Three electrons in a lattice of five wells, in one dimension

Three electrons (ħ = m = 1) move in the continuum between hard walls at x = ±5, in the potential v(x) = −cos(πx). They have the softened Coulomb repulsion w(r) = 1/√(r² + 1). E is the lowest doublet, and E′ the lowest quartet.

Bounds, including those on w, one-electron levels and Onsager's cost, are rounded outwards (lower ones down, upper ones up). Gaps and the percentage recovered come from the printed numbers.

The lowest one-electron levels are:
orbital | free wavenumber | energy to first order in v | certified at least
1 | (1/10)π | 0.049 + 0 | −0.055
2 | (1/5)π | 0.197 + 0 | 0.080
3 | (3/10)π | 0.444 + 0 | 0.294
4 | (2/5)π | 0.790 + 0 | 0.554
5 | (1/2)π | 1.234 − 0.500 | 0.709
Dropping w gives E ≥ −2 × 0.055 + 0.080 = −0.030, and w ≥ w(10) ≥ 0.099 for each of three pairs raises that to 0.267.

Onsager: w is positive definite, so the three electrons with countercharges 0.9, 0.8 and 0.9 at −3, 0 and 3 have energy ≥ 0, self-terms included. In place of their repulsion, v gains 0.9w(|x + 3|) + 0.8w(|x|) + 0.9w(|x − 3|), at a cost of ½(3 + 0.9² + 0.8² + 0.9²)w(0) + 1.44w(3) + 0.81w(6) ≤ 3.219. The new levels give E ≥ 2 × 1.155 + 1.229 − 3.219 = 0.320, recovering 32% of w's effect (about 1.10).

A preliminary trial state gives E ≤ 1.08. Bazley's inequality w ≥ P[P(w + c)⁻¹P]⁻¹P − c holds for any projection P and shift c > 0. If P keeps the orbital products with energy under the cutoff 1.08 + 3c, all others stay at or above 1.08, and a finite matrix gives the bound. Projected singly, the pairs in the orbitals (1,1,2), even or odd under exchange, would trade means for harmonic means:
pair | number | ⟨w⟩ | 1/⟨1/(w + 0.5)⟩ − 0.5
(1,1) even | 1 | 0.541 | 0.479
(1,2) odd | 1.5 | 0.454 − 0.162 ≈ 0.292 | 0.274
(1,2) even | 0.5 | 0.454 + 0.162 ≈ 0.616 | 0.559
First order is about −0.030 + 0.541 + 1.5 × 0.292 + 0.5 × 0.616 ≈ 1.257. The cutoff 2.58 keeps 54 doublets and gives 1.073. The best trial state's main configurations in the first eight orbitals have these uncertified weights.
orbitals | energy | in that matrix's lowest state | in the best trial state
(1,1,2) | −2 × 0.055 + 0.080 = −0.030 | 0.6973 | 0.6953
(1,2,3) | −0.055 + 0.080 + 0.294 = 0.319 | 0.1723 | 0.1730
(1,1,4) | −2 × 0.055 + 0.554 = 0.444 | 0.0644 | 0.0645
(2,3,3) | 0.080 + 2 × 0.294 = 0.668 | 0.0228 | 0.0232
(1,2,5) | −0.055 + 0.080 + 0.709 = 0.734 | 0.0160 | 0.0163
(1,3,4) | −0.055 + 0.294 + 0.554 = 0.793 | 0.0141 | 0.0140
(3,3,4) | 2 × 0.294 + 0.554 = 1.142 | 0.0036 | 0.0037
all others | – | 0.0095 | 0.0100

Rayleigh–Ritz gives upper bounds, and gaps are relative to w's effect, 1.10.
c | cutoff | states | lower | upper | gap | time
0.5 | 2.58 | 54 | 1.0732 | 1.0758 | 0.24% | 40 ms
1.5 | 5.58 | 179 | 1.07486 | 1.07505 | 0.017% | 70 ms
3 | 10.08 | 440 | 1.074980 | 1.074997 | 0.0015% | 0.16 s
So 1.074980 ≤ E ≤ 1.074997. The trial state has ⟨Σw⟩ ≈ 0.956 and largest natural occupations 1.811, 0.996, 0.175, 0.013.

The same method encloses the other state.
state | bound without w | main orbitals and weight | lower | upper | minus E
lowest quartet | 0.319 | (1,2,3), 89% | 1.1962273 | 1.1962285 | [0.1212303, 0.1212485]

Other repulsions give:
w | E | E′ − E
0.1/√(r² + 1) | [0.09826, 0.09827] | [0.31541, 0.31543]
0.25/√(r² + 1) | [0.27997, 0.27999] | [0.27108, 0.27111]
0.5/√(r² + 1) | [0.56413, 0.56415] | [0.20920, 0.20923]
1.5/√(r² + 1) | [1.52706, 1.52708] | [0.06892, 0.06895]